The scattering length of the potential (1 + 2r)/(1 + r)⁸ in the s wave, bounded by its Born series

In the continuum in three dimensions, H = −∇² + g v(r) (ħ = 1, mass ½), with v(r) = (1 + 2r)/(1 + r)⁸. At zero energy and ℓ = 0 the radial function R approaches 1 − a/r. How tightly do N Born terms confine a at g = 400 and g = −28, and what changes with v multiplied by 1/(1 + r)²?

Bounds are rounded outwards (lower ones down, upper ones up), as is the limit on the eigenvalues x, but coefficients in formulas go to the nearest. Percentages, except shares of μ, come from the printed numbers.

Expand r R = Σ(−g)ⁿfₙ from the free solution f₀ = y − 1, where y = 1 + r. Later orders are bounded and solve −fₙ₊₁″ = v fₙ with fₙ₊₁(0) = 0. Then a = m₀g − m₁g² + m₂g³ − …, with mₙ = fₙ₊₁(∞).

v f₀ = 2/y⁶ − 3/y⁷ + 1/y⁸
f₁ = 1/42 − 1/(10y⁴) + 1/(10y⁵) − 1/(42y⁶)
m₀ = 1/42 ≈ 0.02380952
v f₁ = 1/(21y⁷) − 1/(42y⁸) − 1/(5y¹¹) + 3/(10y¹²) − 31/(210y¹³) + 1/(42y¹⁴)
f₂ = 353/630630 − 1/(630y⁵) + 1/(1764y⁶) + 1/(450y⁹) − 3/(1100y¹⁰) + 31/(27720y¹¹) − 1/(6552y¹²)
m₁ = 353/630630 ≈ 0.0005597577
v f₂ = 353/(315315y⁷) − 353/(630630y⁸) − 1/(315y¹²) + 2/(735y¹³) − 1/(1764y¹⁴) + 1/(225y¹⁶) − 19/(2475y¹⁷) + 86/(17325y¹⁸) − 57/(40040y¹⁹) + 1/(6552y²⁰)
f₃ = 11573/754864110 − 353/(9459450y⁵) + 353/(26486460y⁶) + 1/(34650y¹⁰) − 1/(48510y¹¹) + 1/(275184y¹²) − 1/(47250y¹⁴) + 19/(594000y¹⁵) − 43/(2356200y¹⁶) + 19/(4084080y¹⁷) − 1/(2240784y¹⁸)
m₂ = 11573/754864110 ≈ 0.00001533124
m₃ ≈ 4.293120×10⁻⁷, m₄ ≈ 1.207192×10⁻⁸, m₅ ≈ 3.397410×10⁻¹⁰, m₆ ≈ 9.563056×10⁻¹²

These are moments of a positive measure μ on the eigenvalues x of the Birman–Schwinger kernel K = √v (−∇²)⁻¹ √v, and a = ∫ g dμ/(1 + gx). Here Tr K = 3/70 ≈ 0.042857 and Tr K² = 529/630630 ≈ 0.00083884, which exceeds each x², so 0 < x < 1/34. For g > −34, Jensen's inequality for dμ shows that (g/42)/(1 + 353g/15015) is below a for repulsion and above it for attraction. For x dμ it gives a ≤ g/42 − (353g²/630630)/(1 + 11573g/422541). For (1 − 34x)dμ, whose mean is (m₁ − 34m₂)/(m₀ − 34m₁) = 29059/3606561, it gives a ≥ 0.00658046g/(1 + 29059g/3606561) + 0.0172291g/(1 + g/34). With m₀m₂ − m₁² ≈ 5.1701×10⁻⁸, m₀m₃ − m₁m₂ ≈ 1.6399×10⁻⁹ and m₁m₃ − m₂² ≈ 5.2639×10⁻¹², the two-point Gauss rule sharpens the first formula to (g/42 + 0.000195475g²)/(1 + 0.0317198g + 0.000101814g²). Decimals are shown rounded, while these formulas, the Born sums and the bounds use unrounded ones. The tables use such rules for N moments, fixing nodes at the ends of the range as needed (Radau, Lobatto), and gaps are relative to a as found by direct integration.

At g = 400 the series diverges, its radius being below m₀/m₁ ≈ 42.54:
N | Born sum | lower | upper | gap
1 | 9.524 | 0.74 | 9.53 | 603%
2 | −80.04 | 0.91 | 2.51 | 110%
3 | 901.2 | 1.16 | 2.04 | 60%
4 | −10090 | 1.360 | 1.85 | 34%
5 | 113500 | 1.375 | 1.499 | 8.5%
6 | −1278000 | 1.4495 | 1.493 | 3.0%
7 | 1.439×10⁷ | 1.4504 | 1.4587 | 0.57%
Direct integration (uncertified) gives 1.4568, so the upper bound has 80% of the slack at N = 4.

At g = −28 the sector has no bound state, since 28 < 34:
N | Born sum | lower | upper | gap
1 | −0.6667 | −3.78 | −0.66 | 116%
2 | −1.106 | −3.16 | −1.95 | 45%
3 | −1.442 | −2.98 | −2.54 | 16%
4 | −1.706 | −2.86 | −2.6786 | 6.8%
5 | −1.914 | −2.715 | −2.68617 | 1.1%
6 | −2.077 | −2.6884 | −2.686588 | 0.067%
7 | −2.206 | −2.686649 | −2.68659928 | 0.0019%
Direct integration (uncertified) gives −2.68659958, so the four-term sum misses by 36% and the Gauss rule by 0.30%.

With v multiplied by 1/(1 + r)²:
v f₀ = 2/y⁸ − 3/y⁹ + 1/y¹⁰
f₁ = 1/126 − 1/(21y⁶) + 3/(56y⁷) − 1/(72y⁸)
m₀ = 1/126 ≈ 0.007936508
v f₁ = 1/(63y⁹) − 1/(126y¹⁰) − 2/(21y¹⁵) + 13/(84y¹⁶) − 41/(504y¹⁷) + 1/(72y¹⁸)
f₂ = 6947/70171920 − 1/(3528y⁷) + 1/(9072y⁸) + 1/(1911y¹³) − 13/(17640y¹⁴) + 41/(120960y¹⁵) − 1/(19584y¹⁶)
m₁ = 6947/70171920 ≈ 0.00009899971
m₂ ≈ 1.406678×10⁻⁶, m₃ ≈ 2.036794×10⁻⁸
Now Tr K = 11/504 ≈ 0.021825 and Tr K² = 43/192780 ≈ 0.00022305, so 0 < x < 1/66. For g > −66, 0.00197492g/(1 + 0.00439136g) + 0.00596159g/(1 + g/66) ≤ a ≤ g/126 − (6947g²/70171920)/(1 + 0.0142089g). At g = 400 that is 0.624 ≤ a ≤ 0.805, around the integrated 0.697, a gap of 26% instead of 60%. The Gauss rule (g/126 + 0.0000313557g²)/(1 + 0.0164248g + 0.0000276408g²) gives a ≥ 0.683. Numerically, the largest x is 1/68.76 instead of 1/35.52, and its share of μ 83% instead of 81%.